Bounds on the barrier to linearity of H₂CPH

H₂CPH has a symmetric H₂C–P unit in the yz plane, with z pointing from C to P, and H′ turned about z by τ from the +y side. The geometries, and the symmetries whose lowest states are wanted, are (each labelled in its own group):
∠CPH′ | C–H | C–P | P–H′ | ∠HCP | τ | state | configuration
97° | 1.10 Å | 1.67 Å | 1.44 Å | 122° | 0° | ¹A′ in Cs | 8a′² 9a′² 10a′² 2a″²
160° | 1.10 Å | 1.66 Å | 1.41 Å | 121° | 0° | ¹A′ in Cs | 8a′² 9a′² 2a″² 10a′²
180° | 1.10 Å | 1.65 Å | 1.38 Å | 121° | 0° | ¹A₁ in C₂v | 2b₂² 7a₁² 2b₁² 3b₂²

At each geometry Ĥ is the Coulomb Hamiltonian of 8 electrons (16 more are frozen) in 9 orbitals: the highest occupied orbitals of restricted Hartree–Fock in cc-pVDZ, and the virtual combinations that complete the STO-3G space by largest overlap. Its rounded integrals define a finite-basis problem, not the continuum one. Bound the energy differences, in mEh, from k Lanczos steps on each Hartree–Fock (HF) determinant. Bounds are rounded outwards. Widths are taken from the printed bounds; other table entries, intermediate steps and diagnostics use unrounded values.

As exceptions, Ritz differences, bounds on differences and percentages based on them come from bounds that are already rounded. The percentage after “at least” is rounded down.

Count each spectrum from its own HF energy (−380.309 Eh at 97°), so that the first Lanczos element is a₁ = 0. Later diagonal elements are a_k, and off-diagonal ones b_k. β is the second level rounded down, proved by an untimed Cholesky factorization of the whole matrix with its lowest state lifted. Percentages are the largest uncertified weights of excitations.
∠CPH′ | HF energy | states | second level | β | largest part of b₁² | b₁ | a₂ | b₂
97° | 0 | 2744 | 89% 2a″ → 3a″ | 285 | 15% 2a″² → 3a″² | 308.06 | 1503.44 | 611.73
160° | 108.25032 | 2744 | 91% 10a′ → 11a′ | 148 | 15% 2a″² → 3a″² | 305.00 | 1551.58 | 645.36
180° | 137.71081 | 1408 | 72% 2b₁ → 3b₁ | 282 | 16% 2b₁² → 3b₁² | 300.83 | 1554.20 | 657.15

The lowest Ritz value U is an upper bound, and Temple's U − σ²/(β − U) a lower one. Lehmann's, the best from the same moments, is the lowest level after adding the diagonal element that makes β an eigenvalue. Take k = 2. At 97°, U = 1503.44/2 − √(1503.44²/4 + 308.06²) ≈ −60.67, with the residual σ = 611.73×60.67/√(308.06² + 60.67²) = 118.20, so Temple gives −60.67 − 118.20²/345.67 ≈ −101.1. Lehmann's extra element is 285 + 611.73²/(1503.44 − 285 + 308.06²/285) = 526.2, which gives −95.3. At 180°, U = 1554.20/2 − √(1554.20²/4 + 300.83²) ≈ −56.20, with the residual σ = 657.15×56.20/√(300.83² + 56.20²) = 120.68, so Temple gives −56.20 − 120.68²/338.20 ≈ −99.3. Lehmann's extra element is 282 + 657.15²/(1554.20 − 282 + 300.83²/282) = 553.1, which gives −92.6.

To enclose the difference between 180° and 97° (uncertified, 140.9), start from that of the HF energies, add a bound on the first one's correlation energy, and subtract the opposite bound on the second's. The correlation energies shown use Lehmann's bound:
k | ms | correlation, 97° | correlation, 180° | Ritz difference (no bound) | Temple | Lehmann | width/difference
1 | 10 | [−333.0, 0] | [−321.0, 0] | 137.7 | [−183.3, 470.8] | [−183.3, 470.8] | 4.6
2 | 19 | [−95.3, −60.6] | [−92.6, −56.1] | 142.2 | [99.0, 182.8] | [105.7, 177.0] | 0.51
3 | 28 | [−76.6, −67.8] | [−74.4, −63.9] | 141.61 | [125.1, 154.7] | [131.1, 150.5] | 0.14
4 | 37 | [−73.0, −70.2] | [−70.2, −66.7] | 141.21 | [134.9, 146.3] | [137.7, 144.1] | 0.045
6 | 56 | [−71.61, −71.21] | [−68.40, −67.92] | 141.00 | [140.03, 141.86] | [140.52, 141.41] | 0.0063
8 | 74 | [−71.367, −71.327] | [−68.154, −68.085] | 140.95 | [140.809, 141.015] | [140.883, 140.993] | 0.00078

Against the uncertified −71.34 and −68.12, the printed upper bounds at k = 4 are off by 1.14 and 1.42, which cancel to 0.28 in their difference. In the enclosure they add, along with Lehmann's 1.66 and 2.08, to 6.3 before its own rounding. The first row to prove that 180° lies above 97° is k = 2. Correlation within this space raises the difference by at least 2.3%.

∠CPH′ | largest weights (uncertified) | correlation, k = 8 | above 97° | kJ/mol | CCSD(T), kJ/mol
97° | 94% RHF and 2.8% 2a″² → 3a″² | [−71.367, −71.327] | 0 | 0 | 0
160° | 94% RHF and 2.8% 2a″² → 3a″² | [−69.40, −69.28] | [110.177, 110.338] | [289.26, 289.70] | 262.9
180° | 94% RHF and 2.8% 2b₁² → 3b₁² | [−68.154, −68.085] | [140.883, 140.993] | [369.88, 370.18] | 328.6

No other symmetry of the same spin in this space falls below these bounds. So in this model any path from 97° through the 180° geometry climbs at least 369.88 kJ/mol; other paths are not bounded. The last column, uncertified, correlates the valence electrons in all of cc-pVDZ. It puts 180° 11% below the middle of its interval, an effect of the small space that the bounds do not cover.